Certifying the spin gap of a C₁₁H₁₁ cation with one square in the Hubbard model

The neutral parent is C₁₁H₁₁, with the SMILES [CH2]C([CH2])=CC=CC1=CC([CH2])=C1. Its 11 carbons, numbered in that order, have one π orbital each, and the 11 bonds are 1–2–3, 4–5–…–10, 2–4, 7–11 and 9–11. The Hamiltonian is H = −t Σ hᵢⱼ + U Σ nᵢ↑nᵢ↓, where hᵢⱼ = Σσ (c†ᵢσ cⱼσ + h.c.) hops along a bond. Here t = 1 and U = 1.5, so energies are in units of t.

For 10 π electrons in this finite lattice model, E(S) is the lowest energy with total spin S. Which spin lies lowest, and by how much?

Bounds are rounded outwards (lower ones down, upper ones up). Gaps and ratios come from the rounded numbers.

The Hückel levels are ±2.278, ±1.891, ±1.317, ±0.705 and 0 (three times), so 10 free electrons leave an open shell, with two in the three orbitals at 0. That level is spanned by |1⟩ − |3⟩, |1⟩ − |4⟩ + |6⟩ − |8⟩ + |10⟩ and |8⟩ − |11⟩. The table has the first four of the six possible spins.

S | multiplets | free electrons | E(S) ≤ (Lanczos vector)
0 | 60,984 | −12.38 | −9.7540
1 | 98,010 | −12.38 | −9.7445
2 | 45,375 | −11.68 | −9.3022
3 | 8,470 | −9.66 | −7.7896

The trial states suggest Δ = E(1) − E(0) ≈ 0.0095, but a positive lower bound on Δ needs a lower bound on E(1) above −9.7540. We minimize ⟨H⟩ over moments for which ⟨A†B⟩ is a positive semidefinite matrix, and verify the dual solution in interval arithmetic. The sector enters as ⟨A†Z⟩ = 0 for Z = Σnᵢ − 10 and the total Sᶻ − S and S⁺, which annihilate a multiplet's top state. Moments are averaged over the four permutations of the atoms that preserve H. Rung 0 draws A and B from 1, cᵢσ, nᵢ, nᵢ↑nᵢ↓, cᵢ↑cᵢ↓ and the spins Sᵢ, and each later rung adds a family, all together with adjoints, spin-rotated images and i ↔ j.

rung | added | moments | seconds | E(0) ≥ | E(1) ≥ | Δ ≥ | Δ ≤
0 | – | 282 and 515 | 0.6 | −12.3834 | −12.3834 | −2.6294 | 2.6389
1 | nᵢ↓cᵢ↑ on the 11 atoms | 394 and 739 | 0.9 | −10.3733 | −10.1685 | −0.4145 | 0.6288
2 | Sᶻᵢcⱼ↑ + S⁻ᵢcⱼ↓ on the 11 bonds | 748 and 1471 | 3.8 | −10.0249 | −9.9438 | −0.1898 | 0.2804
3 | Sᶻᵢcₖ↑ + S⁻ᵢcₖ↓ on the 12 pairs i, k two bonds apart | 1305 and 2699 | 18 | −9.8815 | −9.8522 | −0.0982 | 0.1370
4 | c†ᵢσ cⱼσ′ and cᵢσ cⱼσ′ on the 11 bonds | 1644 and 3601 | 36 | −9.8799 | −9.8498 | −0.0958 | 0.1354

No rung proves Δ > 0: the last leaves 0.1053 between the bounds on E(1), which is 11 times the expected gap. The differences of each rung's two lower bounds, 0.2048, 0.0811, 0.0293 and 0.0301 from rung 1 on, are only estimates. At rung 2, a rotation-invariant mixture with only ⟨S²⟩ ≥ 2 has 748 moments and gives E(1) ≥ −10.0249, a loss of 0.0811. Keeping Sᶻ = 1 but dropping the condition on S⁺ gives −9.9438, with no loss at these digits.

Some uncertified moments at rung 4, beside the symmetry-averaged trial states', are:

moment | S = 0, optimum | S = 0, trial | S = 1, optimum | S = 1, trial
⟨Sᶻ₁⟩ | 0.000 | 0.000 | 0.245 | 0.277
⟨Sᶻ₂⟩ | 0.000 | 0.000 | −0.030 | −0.041
⟨Sᶻ₄⟩ | 0.000 | 0.000 | 0.024 | 0.004
⟨Sᶻ₅⟩ | 0.000 | 0.000 | −0.002 | −0.013
⟨Sᶻ₆⟩ | 0.000 | 0.000 | 0.015 | −0.004
⟨Sᶻ₇⟩ | 0.000 | 0.000 | −0.015 | −0.025
⟨Sᶻ₈⟩ | 0.000 | 0.000 | 0.249 | 0.269
⟨Sᶻ₉⟩ | 0.000 | 0.000 | −0.013 | −0.015
⟨h₁₂⟩ | 1.175 | 1.182 | 1.172 | 1.187
⟨h₂₄⟩ | 0.917 | 0.908 | 0.919 | 0.896
⟨h₄₅⟩ | 1.342 | 1.351 | 1.333 | 1.358
⟨h₅₆⟩ | 1.190 | 1.200 | 1.189 | 1.196
⟨h₆₇⟩ | 1.128 | 1.125 | 1.127 | 1.122
⟨h₇₈⟩ | 0.953 | 0.958 | 0.947 | 0.960
⟨h₈₉⟩ | 0.827 | 0.805 | 0.829 | 0.807
⟨h₉,₁₀⟩ | 1.446 | 1.494 | 1.440 | 1.488
electrons per orbital at −1.317 | 1.949 | 1.953 | 1.946 | 1.955
electrons per orbital at −0.705 | 1.873 | 1.896 | 1.838 | 1.907
electrons per orbital at 0.000 | 0.712 | 0.697 | 0.724 | 0.692
electrons per orbital at 0.705 | 0.045 | 0.045 | 0.046 | 0.048

For other values of U the first rungs give these lower bounds on Δ.

U | E(0) ≤ | E(1) ≤ | difference | rung 1 | rung 2
1 | −10.535 | −10.530 | 0.005 | −0.218 | −0.109
2 | −9.058 | −9.045 | 0.013 | −0.613 | −0.277
4 | −7.000 | −6.979 | 0.021 | −1.241 | −0.584
8 | −4.983 | −4.965 | 0.018 | −1.785 | −0.856
16 | −3.631 | −3.621 | 0.010 | −2.010 | −0.941